Young-diagram inequalities for the SU(3) comb on a J₁–J₂ backbone

For each n ∈ ℤ, the sites aₙ and bₙ have three states (colours), P swaps two sites, and

H = Σₙ [4 P(aₙ, aₙ₊₁) + 2 P(aₙ, bₙ) + P(aₙ, aₙ₊₂)].

Bound the ground-state energy per cell, e, in exact rationals.

Bounds and percentage ranges are rounded outwards (lower ends down, upper ends up), but values after ≈ are rounded to the nearest. The gap and percentages come from the printed bounds.

Averaged over n, let x = ⟨P(aₙ, aₙ₊₁)⟩, y = ⟨P(aₙ, bₙ)⟩ and z = ⟨P(aₙ, aₙ₊₂)⟩, so that e = 4x + 2y + z. A block here is two groups of sites, with one coupling inside each and one between them. The sum P(A) of all swaps in a group equals Σ(column − row) over the boxes of its Young diagram, which has at most three rows and is written by row lengths. The swaps across are P(A; B) = P(A ∪ B) − P(A) − P(B), and α⊗β → γ gives the diagrams of A, B and A ∪ B. A block's lowest level, averaged over its images under the lattice's symmetries, is a linear inequality on the means, and a linear program combines these.

Single bonds give x ≥ −1, y ≥ −1 and z ≥ −1, so e ≥ −4 − 2 − 1 = −7. Such blocks of three gain nothing in x, y and z alone.

Blocks of four sites:
- P(a₁, b₂, a₃; a₂) is least for [21]⊗[1] → [211], at −2 − 0 = −2, so 2x + y ≥ −2 (the last optimum had −3).
- P(a₁, a₄; a₂, a₃) is least for [11]⊗[2] → [211], at −2 + 1 − 1 = −2, tied with [2]⊗[11] → [211] and [2]⊗[2] → [22], so x + z ≥ −1 (was −2).
Then e = (3/2)(2x + y) + (x + z) + (1/2)y ≥ −3 − 1 − 1/2 = −9/2 = −4.5. An optimal point is x = −1/2, y = −1, z = −1/2.

Blocks of five sites:
- P(a₁, b₂, a₃, a₄; a₂) is least for [22]⊗[1] → [221], at −2 − 0 = −2, tied with [31]⊗[1] → [311], so 2x + y + z ≥ −2 (was −5/2).
Then e = (2x + y) + (2x + y + z) ≥ −2 − 2 = −4. An optimal point is x = −1/2, y = −1, z = 0. Such blocks of six gain nothing in x, y and z alone.

Bring in the uncoupled p = ⟨P(aₙ, bₙ₊₁) + P(bₙ, aₙ₊₁)⟩/2, which must cancel in the end:
- P(a₁, a₂, b₃, a₄, a₅; a₃) is least for [32]⊗[1] → [321], at 0 − 2 = −2, tied with [41]⊗[1] → [411], so 2x + y + 2z ≥ −2.
- 3P(a₁, b₂, a₃; a₂) − P(a₁, b₂, a₃) is least for [21]⊗[1] → [211], at 3(−2 − 0) − 0 = −6, tied with [3]⊗[1] → [31], so 6x + 3y − z − 2p ≥ −6.
- P(a₁, b₂, b₃, a₄; a₂, a₃) + P(a₂, a₃) is least for [22]⊗[2] → [222], at (−3 − 0 − 1) + 1 = −3, tied with [4]⊗[11] → [411], so 3x + 2y + 2z + 2p ≥ −3.
- 2P(a₁, a₃; a₂) − P(a₁, a₃) is least for [11]⊗[1] → [111], at 2(−3 + 1) − (−1) = −3, tied with [2]⊗[1] → [21], so 4x − z ≥ −3.
Then e = (14/37)(2x + y + 2z) + (12/37)(6x + 3y − z − 2p) + (12/37)(3x + 2y + 2z + 2p) + (3/37)(4x − z) ≥ −28/37 − 72/37 − 36/37 − 9/37 = −145/37 ≈ −3.9189. An optimal point is x = −28/37, y = −16/37, z = −1/37, p = 7/74.

Bring in the uncoupled q = ⟨P(bₙ, bₙ₊₁)⟩, r = ⟨P(aₙ, bₙ₊₂) + P(bₙ, aₙ₊₂)⟩/2 and t = ⟨P(aₙ, aₙ₊₃)⟩, which must cancel in the end:
- 4P(a₁, b₂, b₃, a₄; a₂, a₃) + P(a₁, b₂, b₃, a₄) + 7P(a₂, a₃) is least for [211]⊗[11] → [222], at 4(−3 + 2 + 1) + (−2) + 7×(−1) = −9, tied with [22]⊗[2] → [222], [31]⊗[11] → [321] and [4]⊗[11] → [411], so 15x + 8y + 8z + 10p + q + 2r + t ≥ −9.
- −3P(a₂, b₂, a₃; b₁) + P(a₂, b₂, a₃) is least for [111]⊗[1] → [211], at −3(−2 + 3) + (−3) = −6, tied with [21]⊗[1] → [31] and [3]⊗[1] → [4], so x + y − 2p − 3q − 3r ≥ −6.
- −2P(a₁, b₂; a₄) + P(a₁, b₂) is least for [11]⊗[1] → [21], at −2(0 + 1) + (−1) = −3, tied with [2]⊗[1] → [3], so p − 2r − 2t ≥ −3.
Then e = (211/521)(2x + y + 2z) + (177/521)(6x + 3y − z − 2p) + (36/521)(15x + 8y + 8z + 10p + q + 2r + t) + (12/521)(x + y − 2p − 3q − 3r) + (12/521)(4x − z) + (18/521)(p − 2r − 2t) ≥ −422/521 − 1062/521 − 324/521 − 72/521 − 36/521 − 54/521 = −1970/521 ≈ −3.7812. An optimal point is x = −1601/2084, y = −331/1042, z = −38/521, p = 133/521, q = 1751/2084, r = 327/521, t = 1.

All two-group blocks of up to six among nine consecutive sites (ordered a₁, b₁, a₂, …), with 13 unknowns, stay at −1970/521. The uncoupled p, q, r and t were picked with hindsight, by trying subsets of the means in this program's certificate.

From above, take products of antisymmetrized blocks. A swap is −1 inside one, and between blocks its mean is the chance of equal colours. Periods of 1, 2, 3 and 4 cells were searched.
- Single sites, repeated every three cells: give colour 1 to a₁, b₂, b₃, colour 2 to b₁, a₂ and colour 3 to a₃. Then x = 0, y = 0 and z = 0, so e ≤ 0.
- Pairs, repeated every four cells: antisymmetrize a₁a₂ in colours {1, 2} and a₃a₄ in colours {1, 3}; give colour 2 to b₃, b₄ and colour 3 to b₁, b₂. Then x = (−2×1 + 2×1/4)/4 = −3/8, y = 0 and z = 1/4, so e ≤ −5/4 = −1.25.
- Up to three sites, repeated every two cells: antisymmetrize a₁b₁a₂ in a singlet; give colour 1 to b₂. Then x = (−1 + 1/3)/2 = −1/3, y = (−1 + 1/3)/2 = −1/3 and z = 1/3, so e ≤ −5/3 ≈ −1.6667.

Numerically, weighted clusters of 9 sites certify e ≥ −3.337 (2 s), and a matrix-product state of bond dimension 32 certifies e ≤ −2.946 (4 s). The gap between the rational bounds −1970/521 and −5/3 is 2.11, about 40% of the best upper bound's depth below the infinite-temperature energy of 7/3. By the numerical bounds, the rational lower bound's own error is 21 to 40% of that gap.

The matrix-product state has x = −0.540, y = −0.489, z = 0.191, p = 0.285, q = 0.506, r = 0.457 and t = 0.449 (uncertified). Its excess over −1970/521, which includes its own error, is the sum of each inequality's slack times its multiplier:

inequality | slack | multiplier | product
2x + y + 2z ≥ −2 | 0.813 | 211/521 | 0.329
6x + 3y − z − 2p ≥ −6 | 0.532 | 177/521 | 0.181
15x + 8y + 8z + 10p + q + 2r + t ≥ −9 | 3.235 | 36/521 | 0.224
x + y − 2p − 3q − 3r ≥ −6 | 1.512 | 12/521 | 0.035
4x − z ≥ −3 | 0.649 | 12/521 | 0.015
p − 2r − 2t ≥ −3 | 1.473 | 18/521 | 0.051

These products, from the rounded means, add up to 0.835.

With coupling J on the z bonds, e = 4x + 2y + Jz. Keep to coupled pairs. Other blocks can then be used too:
- P(a₁, b₃, a₅; a₃) is least for [21]⊗[1] → [211], at −2 − 0 = −2, so y + 2z ≥ −2.

J | optimal x, y, z | e ≥
0 to 4 | −1/2, −1, 0 | −4
4 to 16 | 0, 0, −1 | −J